Thermal magnetization of the spin-½ XY antiferromagnet in a field on the pyrochlore lattice at T = 12

The infinite pyrochlore lattice has sites A, B, C and D in each cell (x,y,z). The bonds are A–B, A–B(−1,0,0), A–C, A–C(0,−1,0), A–D, A–D(0,0,−1), B–C, B–C(1,−1,0), B–D, B–D(1,0,−1), C–D, C–D(0,1,−1) and their translates, where a bare letter means cell 0. Each site has Pauli matrices X, Y, Z, and H is the sum of XᵢXⱼ + YᵢYⱼ over bonds and −Zᵢ over sites. Bound ⟨Z₁⟩, where spin 1 is on A, in any equilibrium state at temperature T = 12 that has all of H's symmetries.

Bounds are rounded outwards (lower ones down, upper ones up), unless marked "about". Gaps come from the printed numbers.

In equilibrium no local operator a can lower the free energy, which gives the energy–entropy balance ⟨a†[H,a]⟩/T ≥ ⟨a†a⟩ ln(⟨a†a⟩/⟨aa†⟩). The right side is convex, and so at least its tangent (1 + t)⟨a†a⟩ − c⟨aa†⟩ whenever c ≥ eᵗ.

Number the nearby sites 2 = B, 3 = B(−1,0,0), 4 = C, 5 = C(0,−1,0), 6 = D, 7 = D(0,0,−1), 8 = A(1,0,0), 9 = C(1,−1,0), 10 = D(1,0,−1). Then [H, X₁] = −2iZ₁Y₂ − 2iZ₁Y₃ − 2iZ₁Y₄ − 2iZ₁Y₅ − 2iZ₁Y₆ − 2iZ₁Y₇ − 2iY₁ and [H, Z₁] = −2iY₁X₂ + 2iX₁Y₂ − 2iY₁X₃ + 2iX₁Y₃ − 2iY₁X₄ + 2iX₁Y₄ − 2iY₁X₅ + 2iX₁Y₅ − 2iY₁X₆ + 2iX₁Y₆ − 2iY₁X₇ + 2iX₁Y₇, and so on. Symmetry, with complex conjugation, reduces the averages needed below to m₁ = ⟨Z₁⟩ and m₂ = ⟨X₁X₂⟩. Each inequality is scaled to whole numbers.

For a lower bound:
a = X₂ + iY₂ has ⟨a†a⟩ = 2 − 2m₁, ⟨aa†⟩ = 2 + 2m₁ and ⟨a†[H,a]⟩ = −4 + 4m₁ − 24m₂, and with t = 1/8, c = 17/15 gives −19 + 291m₁ − 120m₂ ≥ 0.
The positive operator (1 + X₂X₄)(1 + X₁X₄) gives 1 + 3m₂ ≥ 0.
Added with weights 1, 39, these make 20 + 291m₁ − 3m₂ ≥ 0. As no m exceeds 1 in size, m₁ ≥ −23/291, about −0.079.

For an upper bound:
a = X₂ − iY₂ has ⟨a†a⟩ = 2 + 2m₁, ⟨aa†⟩ = 2 − 2m₁ and ⟨a†[H,a]⟩ = 4 + 4m₁ − 24m₂, and with t = 1/2, c = 5/3 gives 1 − 9m₁ − 3m₂ ≥ 0.
The positive operator (1 + X₂X₄)(1 + X₁X₄) gives 1 + 3m₂ ≥ 0.
Added with weights 1, 1, these make 2 − 9m₁ ≥ 0. So m₁ ≤ 2/9.

Imposing this for every a on k connected sites, at 12 equally spaced t up to ±0.6875, with stationarity and positive density matrices on k + 1 sites, is a semidefinite program. Gaps are relative to the last interval's midpoint, 0.0790.
k | shapes of k sites | unknown averages | m₁ ≥ | m₁ ≤ | gap | time
1 | 1 | 3 | −0.228 | 0.326 | 701% | 0.05 s
2 | 1 | 15 | 0.011 | 0.139 | 162% | 0.1 s
3 | 3 | 111 | 0.043 | 0.115 | 91% | 3 s

At k = 3, the range is [−1.000, 1.000] without the balance inequalities, [0.041, 0.183] with only the negative t, [0.041, 0.115] with only the positive t, and [0.041, 0.118] with four t up to ±0.5625. Leaving out stationarity changes neither end by as much as 0.001. At other temperatures, with the t spaced to suit, it is [0.018, 0.024] at T = 48, [0.032, 0.051] at T = 24, [0.012, 0.261] at T = 6 and [−0.065, 0.458] at T = 3.